The transverse-field Ising model on a 14-site fragment of the face-centred cubic lattice, at Γ = 1.5

With Pauli matrices on 14 sites, H = C − Γ Σ Xᵢ and C = Σ J ZᵢZⱼ over 25 bonds:
J = 2 on 1–2, 2–4, 2–7, 5–9, 6–10, 8–13, 11–13, 13–14
J = 1 on 2–5, 5–10, 10–13
J = −1 on 1–3, 3–5, 3–6, 4–5, 4–9, 5–7, 6–8, 6–11, 7–9, 8–10, 9–12, 10–11, 10–12, 12–14
Bound the lowest energy E₀.

Bounds are rounded outwards (lower ones down, upper ones up), and the values g(b) are rounded down before they are summed. Errors come from the printed bounds.

C is least, −25, in 2 configurations, such as {1,3…7,13} down, which frustrates 4–9, 6–8, 6–11, 7–9. So −25 − 14×1.5 = −46 ≤ E₀ ≤ −25. Give each site half of its bonds' energy, of size at most ½Σ|J|. Xᵢ anticommutes with that, so E₀ ≥ −4×√(1.5² + 1.5²) − 4×√(1.5² + 2²) − 2×√(1.5² + 2.5²) − 4×√(1.5² + 3.5²) ≥ −39.548. That ignores frustration. Sharing out only 0.75C, and bounding the rest by C's minimum, E₀ ≥ −0.25×25 − 4×√(1.5² + 1.125²) − 4×√(1.5² + 1.5²) − 2×√(1.5² + 1.875²) − 4×√(1.5² + 2.625²) ≥ −39.132.

No off-diagonal element is positive, so E₀ ≥ min Hψ/ψ over configurations, for any ψ > 0 (Barta). Take ψ = r^(C/2) with r = 0.779. If flipping site i raises C by 2bᵢ, then Hψ/ψ = Σ g(bᵢ) with g(b) = −b/2 − 1.5×0.779ᵇ, which is at least −3.762 at b = 7, −2.931 at 5, −2.553 at 4, −2.21 at 3, −1.911 at 2, −1.669 at 1, −1.5 at 0, −1.426 at −1, −1.472 at −2, −1.674 at −3, −2.074 at −4, −2.729 at −5, −5.117 at −7. The worst configuration at 8 of the 26 values of C:
C | configurations | down spins of the worst | Hψ/ψ
−25 | 2 | {1,3…7,13} | 4g(7) + 4g(3) + 4g(2) + 2g(1) ≥ −34.87
−23 | 6 | {1,3,4,5,7,13} | 3g(7) + 2g(4) + 4g(3) + 2g(2) + 2g(1) + g(−1) ≥ −33.818
−21 | 26 | {1,3,4,5,7,9,13} | 2g(7) + 4g(4) + 4g(3) + 2g(1) + 2g(−1) ≥ −32.766
−9 | 854 | {1,3,4,7,13} | g(7) + g(5) + 2g(4) + 3g(3) + g(1) + 2g(0) + 2g(−1) + g(−3) + g(−7) ≥ −32.741
1 | 1752 | {1,3,4,6,7,8,11,12} | 2g(5) + g(3) + 2g(2) + 2g(1) + 2g(0) + 3g(−3) + g(−5) + g(−7) ≥ −31.1
5 | 1656 | {2,5,6,9,10,13} | 2g(5) + 2g(3) + 4g(0) + 2g(−1) + 2g(−5) + 2g(−7) ≥ −34.826
9 | 698 | {1,3,4,6,7,12} | g(5) + g(3) + 3g(1) + 2g(0) + 2g(−2) + 2g(−3) + g(−5) + 2g(−7) ≥ −32.403
25 | 2 | {5,6,9,10} | 4g(−1) + 4g(−4) + 6g(−5) ≥ −30.374
The other 18 values of C give at least −33.732, so Barta's bound is E₀ ≥ −34.87.

The eigenvector certifies −30.88072 ≤ E₀ ≤ −30.88071. It has mean X ≈ 0.52, and weight ≈ 0.26 on the 2 minima of C. Optimized Barta and Rayleigh bounds, with sizes counted after symmetry, and errors from that upper end relative to the 5.88071 that it gains below −25:
  log ψ ∝ C (1 parameter): −34.854 (68%) and −29.864 (17%)
  a weight per bond (10 parameters): −33.033 (37%) and −30.277 (10%)
  + ZᵢZⱼ at distance 2 (23 parameters, 0.1 s): −31.637 (13%) and −30.685 (3.3%)
  + all ZᵢZⱼ (37 parameters, 0.2 s): −31.518 (11%) and −30.757 (2.1%)
  + any function of each bᵢ (50 parameters, 0.9 s): −31.112 (3.9%) and −30.834 (0.79%)
Minimizing ⟨H⟩ subject only to ⟨O†O⟩ ≥ 0 needs no enumeration. It gives −31.909 (17%; 117 moments) with O spanned by 1 and single Paulis, −31.836 (16%; 282 moments) with bond ZZ too and −30.962 (1.4%; 1985 moments, 3 s) with all bond strings.

The two simple lower bounds at other fields, each retuned, with wC shared out among the sites and the rest bounded by C's minimum:
Γ | w | anticommutation ≥ | r | Barta ≥ | E₀ ≤
0.25 | 0.1 | −27.38 | 0.585 | −25.86 | −25.18
1 | 0.5 | −34.43 | 0.7304 | −30.60 | −27.74
3 | 1 | −54.09 | 0.8592 | −50.78 | −46.41
10 | 1 | −144.24 | 0.9513 | −142.91 | −141.23